Free energy of the lattice gas on the square-kagome lattice with two types of bond

The infinite square-kagome lattice has sites A to F in each cell (x,y). With a bare letter meaning cell 0, the bonds of type 1 are the translates of A–C, A–D, A–F(0,−1), B–C(1,0), B–E, B–F(0,−1), C–D, C–E(−1,0), D–F and E–F; those of type 2 are the translates of A–B and D–E. Each site holds n = 0 or 1 particles. The Boltzmann weight has a factor (1/6)^(nᵢnⱼ) for each bond of type 1, (11/10)^(nᵢnⱼ) for each bond of type 2 and 5^nᵢ for each site. Z sums these weights on a box of N sites with free boundaries. Bound p = lim (ln Z)/N, which is −βf per site.

Bounds are rounded outwards (lower ones down, upper ones up). Gaps and percentages come from the printed numbers.

Give the states 0, 1 independent probabilities (7/17, 10/17) on A, B, D and E; (14/15, 1/15) on C and F. By Gibbs–Bogoliubov, p is at least any state's entropy plus its mean log weight, here 0.53331 + 0.16763 ln(1/6) + 0.11534 ln(11/10) + 0.41438 ln 5, so p ≥ 0.9108.

Order the sites by y, then x, then letter, and write the weight as a product of one factor W per site, which depends on that site and on a few earlier ones, its shield. Summing over the last site turns its W into a number R(shield), and so on backwards, so each site multiplies Z by between min R and max R. Moving a positive factor from some sites in one W to their translates in another leaves p unchanged, and can make R more even. Each site is numbered 0, and its shield 1, 2, … is the first k of its list, but always includes those before the semicolon, with which it interacts.
A: F(0,−1); B(−1,0), E(−1,0), F(1,−1), F(−1,0), F(2,−1), F(−2,0), F(3,−1)
B: A, F(0,−1); F(1,−1), B(−1,0), E(−1,0), F(−1,0), F(2,−1), F(−2,0)
C: A, E(−1,0), B(−1,0); B, F(1,−1), F(−1,0), F(2,−1), F(−2,0)
D: C, A; B, F(1,−1), F(−1,0), F(2,−1), F(−2,0), F(3,−1)
E: D, B; F(1,−1), F(−1,0), F(2,−1), F(−2,0), F(3,−1), F(−3,0)
F: E, D; F(−1,0), F(1,−1), B, F(−2,0), F(2,−1), F(3,−1)

With nothing moved, only the sites that interact with site 0 matter.
A: W = (1/6)^(n₀n₁) · 5^n₀, so R(0) = 1 + 5 = 6, R(1) = 1 + 5/6 = 11/6.
B: W = (1/6)^(n₀n₂) · (11/10)^(n₀n₁) · 5^n₀, so R(00) = 1 + 5 = 6, R(01) = 1 + 5/6 = 11/6, R(10) = 1 + 11/2 = 13/2, R(11) = 1 + 11/12 = 23/12.
C: W = (1/6)^(n₀n₁ + n₀n₂ + n₀n₃) · 5^n₀, so R(000) = 1 + 5 = 6, R(001) = R(010) = R(100) = 1 + 5/6 = 11/6, R(011) = R(101) = R(110) = 1 + 5/36 = 41/36, R(111) = 1 + 5/216 = 221/216.
D: W = (1/6)^(n₀n₁ + n₀n₂) · 5^n₀, so R(00) = 1 + 5 = 6, R(01) = R(10) = 1 + 5/6 = 11/6, R(11) = 1 + 5/36 = 41/36.
E: W = (1/6)^(n₀n₂) · (11/10)^(n₀n₁) · 5^n₀, so R(00) = 1 + 5 = 6, R(01) = 1 + 5/6 = 11/6, R(10) = 1 + 11/2 = 13/2, R(11) = 1 + 11/12 = 23/12.
F: W = (1/6)^(n₀n₁ + n₀n₂) · 5^n₀, so R(00) = 1 + 5 = 6, R(01) = R(10) = 1 + 5/6 = 11/6, R(11) = 1 + 5/36 = 41/36.
Hence 11/6 × 11/6 × 221/216 × 41/36 × 11/6 × 41/36 ≤ e^(6p) ≤ 6 × 13/2 × 6 × 6 × 13/2 × 6, and 0.350 ≤ p ≤ 1.819.

At k = 1, move factors from 1 of A to 0 of F; 2 of B to 0 of F; 3 of C to 0 of B; 2 of C to 0 of E; 2 of D to 0 of A; 1 of D to 0 of C; 2 of E to 0 of B; 2 of F to 0 of D; 1 of F to 0 of E and 1,2 of D to 0,1 of C.
A: W = (1/6)^(n₀n₁) · 5^n₀ · (15/7)^n₁ · (5/14)^n₀, so R(0) = 1 + 25/14 = 39/14, R(1) = 15/7 + 125/196 = 545/196.
B: W = (1/6)^(n₀n₂) · (11/10)^(n₀n₁) · 5^n₀ · (15/7)^n₂ · (7/10)^n₀ · (5/11)^n₀, so R(00) = 1 + 35/22 = 57/22, R(01) = 15/7 + 25/44 = 835/308, R(10) = 1 + 7/4 = 11/4, R(11) = 15/7 + 5/8 = 155/56.
C: W = (1/6)^(n₀n₁ + n₀n₂ + n₀n₃) · 5^n₀ · (10/7)^n₃ · (11/6)^n₂ · (5/14)^n₀ · (35/18)^(n₀n₁), so R(000) = 1 + 1.786 = 2.786, R(001) = 1.854, R(010) = 2.379, R(011) = 2.749, R(100) = 1.579, R(101) = 1.4286 + 0.1378 ≈ 1.566, R(110) = 2.010, R(111) = 2.661.
D: W = (1/6)^(n₀n₁ + n₀n₂) · 5^n₀ · (14/5)^(n₁ + n₂) · (7/10)^n₀ · (18/35)^(n₁n₂), so R(00) = 1 + 7/2 = 9/2, R(01) = R(10) = 14/5 + 49/30 = 133/30, R(11) = 504/125 + 49/125 = 553/125.
E: W = (1/6)^(n₀n₂) · (11/10)^(n₀n₁) · 5^n₀ · (6/11)^n₀ · (11/5)^n₂ · (7/10)^n₀, so R(00) = 1 + 21/11 = 32/11, R(01) = 11/5 + 7/10 = 29/10, R(10) = 1 + 21/10 = 31/10, R(11) = 11/5 + 77/100 = 297/100.
F: W = (1/6)^(n₀n₁ + n₀n₂) · 5^n₀ · (7/15)^(2n₀) · (10/7)^(n₁ + n₂), so R(00) = 1 + 1.089 = 2.089, R(01) = R(10) = 1.429 + 0.259 = 1.688, R(11) = 2.041 + 0.062 = 2.103.
Hence, rounding outwards, 545/196 × 57/22 × 1.566 × 553/125 × 29/10 × 1.687 ≤ e^(6p) ≤ 39/14 × 155/56 × 2.786 × 9/2 × 31/10 × 2.103, and 0.916 ≤ p ≤ 1.075.

Next, arbitrary moved factors are optimized for each side separately, the lower one by a local search. The upper bound is then the Markov entropy decomposition, which replaces the entropy per site by that of a site given its shield. Gaps are relative to Δ = p − 0.7592, the gain over uniformly random states, which is 0.233 at the midpoint of the best bounds.
k | shield states | p ≥ | p ≤ | gap/Δ | time
1 | 26 | 0.976 | 1.006 | 13% | 0.2 s
2 | 28 | 0.976 | 1.006 | 13% | 0.2 s
3 | 48 | 0.9910 | 0.9947 | 1.6% | 0.2 s
4 | 96 | 0.9919 | 0.9934 | 0.64% | 0.3 s
5 | 192 | 0.99249 | 0.99267 | 0.077% | 0.4 s
6 | 384 | 0.992568 | 0.992593 | 0.011% | 0.8 s
7 | 768 | 0.9925798 | 0.9925813 | 0.00064% | 2 s
8 | 1,536 | 0.99258039 | 0.99258064 | 0.00011% | 8 s

The Bethe approximation, 1.0075, lies 6.4% of Δ above the best upper bound. At k = 6, the upper bound is 1.819 with nothing moved, 1.0996 with one-site factors, 0.99615 with pairs, 0.992639 with triples and 0.992593 with four-site factors, as with all factors.

The local distribution that attains the k = 8 upper bound has, uncertified, ⟨nᵢnⱼ⟩ = 0.075 on type 1, ⟨nᵢnⱼ⟩ = 0.291 on type 2 and ⟨nᵢ⟩ = 0.408, against 0.101, 0.346 and 0.414 in the product state. With the weight 5^(nᵢ) changed to w^(nᵢ), the bounds on p are these.
w | product state ≥ | k = 6 ≥ | k = 6 ≤
2 | 0.578 | 0.656973 | 0.656989
3 | 0.713 | 0.796051 | 0.796072
4 | 0.820 | 0.903804 | 0.903827
5 | 0.910 | 0.992568 | 0.992593
6 | 0.988 | 1.068465 | 1.068491
8 | 1.118 | 1.194414 | 1.194441
15 | 1.433 | 1.496096 | 1.496129